Building Bazley's bound for ¹Σ⁺, ³Σ⁺ and ³Π in He₄H₂⁸⁺ (line, R = 1.25 bohr)

Two electrons move in the continuum around fixed nuclei: He(1), He(2), He(3), H(1), He(4) and H(2) lie on a line in that order, with spacing R, where R = 1.25. In atomic units Ĥ = h₁ + h₂ + 1/r₁₂, with h = −∇²/2 − 2/r_He(1) − 2/r_He(2) − 2/r_He(3) − 1/r_H(1) − 2/r_He(4) − 1/r_H(2). Energies omit the nuclear repulsion, 3·2/1.25 + 2·4/1.25 + 1/2.5 + 2/2.5 + 2·4/2.5 + 2·2/3.75 + 4/3.75 + 2/5 + 4/5 + 2/6.25 ≈ 19.253. The point group is C∞v, of whose rotations about the z axis only multiples of 45° are used to sort the states. In each of the sectors ¹Σ⁺ (totally symmetric), ³Σ⁺ and ³Π (transforming like x), the levels are E₀ ≤ E₁ ≤ …, with each multiplet counted once. Which configurations carry the lower bound on E₀?

Bounds are rounded outwards (lower ones down, upper ones up). Gaps and percentages come from the printed numbers.

The states of h below −2.23 are counted by the eigenvalues above 1 of its Birman–Schwinger kernel. Expanding that in 3036 Sturmians, with a bound on the rest, shows that eigenvalue number 25 is at most 0.999, so there are only 24: 10×σ + 5×π + 2×δ. Gaussian orbitals |i⟩ approximate those, and 4×σ + 2×π more, marked °, allow for correlation. Bounds on their residuals prove h ≥ Σ eᵢ|i⟩⟨i| − 2.23(1 − P), where P projects on all 32. These are the main ones used below, with their radius about the centre of charge, their mean inverse distance from each kind of centre (which shows where they sit) and their e:

orbital | √⟨r²⟩ | ⟨1/r_He(1)⟩ | ⟨1/r_He(2)⟩ | ⟨1/r_He(3)⟩ | ⟨1/r_H(1)⟩ | ⟨1/r_He(4)⟩ | ⟨1/r_H(2)⟩ | e
1σ | 1.42 | 0.69 | 1.71 | 1.31 | 0.54 | 0.31 | 0.22 | −6.717
2σ | 1.60 | 0.75 | 1.05 | 1.34 | 0.79 | 0.50 | 0.28 | −5.878
3σ | 2.20 | 0.35 | 0.39 | 0.60 | 0.86 | 1.78 | 0.66 | −5.472
4σ | 2.45 | 1.60 | 1.00 | 0.62 | 0.49 | 0.39 | 0.24 | −4.765
5σ | 2.0 | 0.46 | 0.61 | 0.88 | 1.17 | 0.84 | 0.53 | −4.114
1π | 1.7 | 0.47 | 0.74 | 0.79 | 0.53 | 0.34 | 0.24 | −3.948
2π | 2.2 | 0.43 | 0.53 | 0.54 | 0.61 | 0.51 | 0.33 | −3.394
6σ | 2.2 | 0.42 | 0.62 | 0.67 | 0.47 | 0.33 | 0.25 | −3.287
3π | 2.6 | 0.44 | 0.47 | 0.51 | 0.49 | 0.54 | 0.39 | −2.965
4π | 3.0 | 0.39 | 0.46 | 0.45 | 0.40 | 0.39 | 0.34 | −2.461
12σ° | 2.5 | 0.69 | 0.85 | 0.92 | 0.55 | 0.39 | 0.28 | −1.867

Without repulsion a configuration has its bare energy, the sum of its e. A state with an electron outside P is only known to lie above −6.717 − 2.23 = −8.947, a ceiling on every bound from these orbitals. Bazley's projection restores part of the repulsion: by Cauchy–Schwarz, 1/r₁₂ is at least the operator that is (Q r₁₂ Q)⁻¹ on a set Q of configurations and 0 elsewhere, so that replacement lowers every level. A bound is set either by an eigenvalue of the matrix inside Q or by something left outside. Q starts from the lowest configuration. Each later step adds the lowest one outside if that holds the bound down, and otherwise the one that gains most at that step. The first few give a certificate: with their bare energies D on a diagonal and a rounded matrix M ≥ Q r₁₂ Q, completing squares in D + M⁻¹ − x leaves as many negative ones as there are eigenvalues below x. That is done with the exact M⁻¹ and shown rounded, without terms under 0.0005, and rounding M and x can leave it a little below the table's row for the same configurations. The conclusions use each table's last row, and not these short certificates.

¹Σ⁺ has 14·15/2 (σ⊗σ) + 7·8/2 (π⊗π) + 2·3/2 (δ⊗δ) = 136 configurations. From above, 256 correlated Gaussians give −12.2464, which leaves 1.1876 to recover from bare (1σ)².

added to Q | its bare energy | bound set by | E₀ ≥ | recovered
(1σ)² | −6.717 − 6.717 = −13.434 | 1σ 2σ | −12.595 | 70.6%
1σ 2σ | −6.717 − 5.878 = −12.595 | Q's matrix | −12.584 | 71.6%
(2σ)² | −5.878 − 5.878 = −11.756 | Q's matrix | −12.559 | 73.7%
1σ 4σ | −6.717 − 4.765 = −11.482 | Q's matrix | −12.540 | 75.3%
1σ 6σ | −6.717 − 3.287 = −10.004 | Q's matrix | −12.530 | 76.1%
1σ 12σ° | −6.717 − 1.867 = −8.584 | Q's matrix | −12.525 | 76.5%
2σ 3σ | −5.878 − 5.472 = −11.350 | Q's matrix | −12.520 | 77.0%
all 136 |  | Q's matrix | −12.478 | 80.5%

For the first three, with x = −12.56:

rows of M | rows of M⁻¹, to four decimals | diagonal of D + M⁻¹ − x
1.177  −0.098  −0.325 | 0.8963  0.0492  0.1543 | 0.0223
−0.098  1.293  0.157 | 0.0492  0.7842  −0.0583 | 0.7492
−0.325  0.157  1.838 | 0.1543  −0.0583  0.5763 | 1.3803

The quadratic form is about 1.380(v₃ + 0.112v₁ − 0.042v₂)² + 0.747(v₂ + 0.075v₁)² + 0.0009v₁². Outside Q nothing is below 1σ 3σ at −12.189, so E₀ ≥ −12.56, against the table's −12.559.

³Σ⁺ has 14·13/2 (σ⊗σ) + 7·6/2 (π⊗π) + 2·1/2 (δ⊗δ) = 113 configurations. From above, 256 correlated Gaussians give −11.8518, which leaves 0.7432 to recover from bare 1σ 2σ.

added to Q | its bare energy | bound set by | E₀ ≥ | recovered
1σ 2σ | −6.717 − 5.878 = −12.595 | 1σ 3σ | −12.189 | 54.6%
1σ 3σ | −6.717 − 5.472 = −12.189 | Q's matrix | −12.088 | 68.2%
2σ 4σ | −5.878 − 4.765 = −10.643 | Q's matrix | −12.079 | 69.4%
2σ 3σ | −5.878 − 5.472 = −11.350 | Q's matrix | −12.071 | 70.5%
3σ 4σ | −5.472 − 4.765 = −10.237 | Q's matrix | −12.068 | 70.9%
1σ 4σ | −6.717 − 4.765 = −11.482 | Q's matrix | −12.066 | 71.2%
4σ 5σ | −4.765 − 4.114 = −8.879 | Q's matrix | −12.065 | 71.3%
all 113 |  | Q's matrix | −12.054 | 72.8%

For the first three, with x = −12.08:

rows of M | rows of M⁻¹, to four decimals | diagonal of D + M⁻¹ − x
1.943  −0.451  −0.372 | 0.5530  0.0895  0.0915 | 0.0380
−0.451  3.040  −0.249 | 0.0895  0.3462  0.0480 | 0.2372
−0.372  −0.249  2.492 | 0.0915  0.0480  0.4197 | 1.8567

The quadratic form is about 1.857(v₃ + 0.049v₁ + 0.026v₂)² + 0.236(v₂ + 0.369v₁)² + 0.0013v₁². Outside Q nothing is below 1σ 4σ at −11.482, so E₀ ≥ −12.08, against the table's −12.079.

³Π has 14·7 (σ⊗π) + 7·2 (π⊗δ) = 112 configurations. From above, 256 correlated Gaussians give −9.9228, which leaves 0.7422 to recover from bare 1σ 1π.

added to Q | its bare energy | bound set by | E₀ ≥ | recovered
1σ 1π | −6.717 − 3.948 = −10.665 | 1σ 2π | −10.111 | 74.6%
1σ 2π | −6.717 − 3.394 = −10.111 | Q's matrix | −10.107 | 75.2%
2σ 2π | −5.878 − 3.394 = −9.272 | Q's matrix | −10.100 | 76.1%
1σ 4π | −6.717 − 2.461 = −9.178 | Q's matrix | −10.095 | 76.8%
1π 6σ | −3.948 − 3.287 = −7.235 | Q's matrix | −10.090 | 77.5%
1σ 3π | −6.717 − 2.965 = −9.682 | Q's matrix | −10.087 | 77.9%
4σ 1π | −4.765 − 3.948 = −8.713 | Q's matrix | −10.085 | 78.1%
all 112 |  | Q's matrix | −10.069 | 80.3%

For the first three, with x = −10.101:

rows of M | rows of M⁻¹, to four decimals | diagonal of D + M⁻¹ − x
1.791  −0.255  −0.282 | 0.5753  0.0540  0.0588 | 0.0113
−0.255  2.457  0.237 | 0.0540  0.4158  −0.0328 | 0.4058
−0.282  0.237  2.541 | 0.0588  −0.0328  0.4031 | 1.2321

The quadratic form is about 1.232(v₃ + 0.048v₁ − 0.027v₂)² + 0.405(v₂ + 0.137v₁)² + 0.0009v₁². Outside Q nothing is below 2σ 1π at −9.826, so E₀ ≥ −10.101, against the table's −10.100.

Taking out of the full Q every configuration with an orbital of one symmetry lowers the bounds by:

orbitals | ¹Σ⁺ | ³Σ⁺ | ³Π
σ | 0.956 (to bare (1σ)²) | 0.541 (to bare 1σ 2σ) | 0.596 (to bare 1σ 1π)
π | 0.010 | 0.002 | 0.596 (to bare 1σ 1π)
δ | under 0.001 | under 0.001 | 0.003

The full bounds took 97 s. In the vector that attains each (uncertified), the slack comes from the projected repulsion and from replacing h by e. Those two parts reach from the unrounded bound up to that vector's own true energy, and so need not add up to the gap to the Gaussians' upper bound. That gap is also given relative to the ionization energy (the ion's ground energy, from a separate trial function, less this level's upper bound: −6.613 + 12.246 = 5.633 for ¹Σ⁺, −6.613 + 11.851 = 5.238 for ³Σ⁺, −6.613 + 9.922 = 3.309 for ³Π).

sector | leading weights | true − projected repulsion | ⟨h₁ + h₂⟩ − bare | gap
¹Σ⁺ | (1σ)² 0.945, (2σ)² 0.021, 1σ 4σ 0.010 | 0.9285 − 0.8651 = 0.0634 | 0.1955 | 0.2316 (4.1%)
³Σ⁺ | 1σ 2σ 0.853, 1σ 3σ 0.135, 2σ 3σ 0.0053 | 0.4758 − 0.4700 = 0.0058 | 0.2095 | 0.2022 (3.9%)
³Π | 1σ 1π 0.961, 1σ 2π 0.024, 1σ 3π 0.0045 | 0.5863 − 0.5634 = 0.0229 | 0.1372 | 0.1462 (4.4%)